The mean repulsion in the lowest ⁴S level of Fe²³⁺, from bounds on energies

Fe²³⁺ has three electrons around a clamped point nucleus of charge Z = 26. In the continuum, H = Σᵢ(pᵢ²/2 − 26/rᵢ) + Σᵢ<ⱼ 1/rᵢⱼ hartree. The sector ⁴S has spin 3/2, L = 0 and even parity, with multiplets at E₁ ≤ E₂ ≤ …. Enclose the mean of A = Σᵢ<ⱼ 1/rᵢⱼ in the exact state at E₁.

Bounds are rounded outwards (lower ones down, upper ones up), with the last percentage rounded down. Widths and that percentage come from the printed numbers.

Let E(s) be the lowest ⁴S level of H + sA. Using the exact state as a trial function for it gives E(s) ≤ E₁ + s⟨A⟩. So an upper bound on E₁ and a lower bound on E(s) confine ⟨A⟩, from below if s > 0 and from above if s < 0. With 300 Gaussians exp(−Σ aᵢⱼ rᵢ·rⱼ), projected on ⁴S, E₁ ≤ −450.9949. That state has ⟨A⟩ = 8.9183, which isn't a bound. A separate calculation gives E₁ ≥ −450.997 and E₂ ≥ −449.265.

The free step is s = −1, where the sector begins with 1s2s3s and 1s2p3p at −460.056. It gives ⟨A⟩ ≤ 9.062. For comparison, unscreened orbitals (93.8% 1s2s3s and 6.2% 1s2p3p) have 0.3539Z = 9.201.

Smaller steps need Temple's inequality, and so a lower bound ρ on the second level of H + sA. For s > 0, A ≥ 0 lets ρ stay at −449.265. For s < 0, H + sA = (1 − |s|)H + |s|(H − A), so ρ = −449.265(1 − |s|) − 460.056|s| will do. We reoptimize the Gaussians for each s, and use the form of the inequality that weights the residual by inverse kinetic energy, in ball arithmetic. The sixth column is the width of E(s)'s enclosure divided by the size of s.
s | ρ | E(s) ≤ | E(s) ≥ | ⟨A⟩ | width per step | seconds
−0.1 | −450.345 | −451.8882 | −451.9063 | ≤ 9.114 | 0.18 | 17
−0.03 | −449.589 | −451.2626 | −451.2826 | ≤ 9.590 | 0.67 | 17
−0.01 | −449.373 | −451.0841 | −451.1057 | ≤ 11.08 | 2.2 | 15
−0.003 | −449.298 | −451.0216 | −451.0432 | ≤ 16.10 | 7.2 | 13
0.003 | −449.265 | −450.9681 | −450.9899 | ≥ 1.66 | 7.3 | 14
0.01 | −449.265 | −450.9057 | −450.9218 | ≥ 7.31 | 1.6 | 16
0.03 | −449.265 | −450.7275 | −450.7529 | ≥ 8.066 | 0.85 | 14
0.1 | −449.265 | −450.1045 | −450.1378 | ≥ 8.571 | 0.33 | 16

The best steps are 0.1 and −1, so 8.571 ≤ ⟨A⟩ ≤ 9.062, a width of 5.5% of 8.9183. At s = 0 the same inequality gives E₁ ≥ −451.0164, a width of only 0.022.

With −450.997 ≤ E₁ ≤ −450.9949, the virial theorem 2E₁ = ⟨A⟩ − 26⟨Σ1/rᵢ⟩ puts ⟨Σ1/rᵢ⟩ in [35.021, 35.041], against 35.39 without repulsion. By Jensen's inequality the mean distance between two electrons is at least 3/9.062 ≥ 0.331, and the trial state's is 0.477. The unscreened 9.201 is at least 1.5% too high.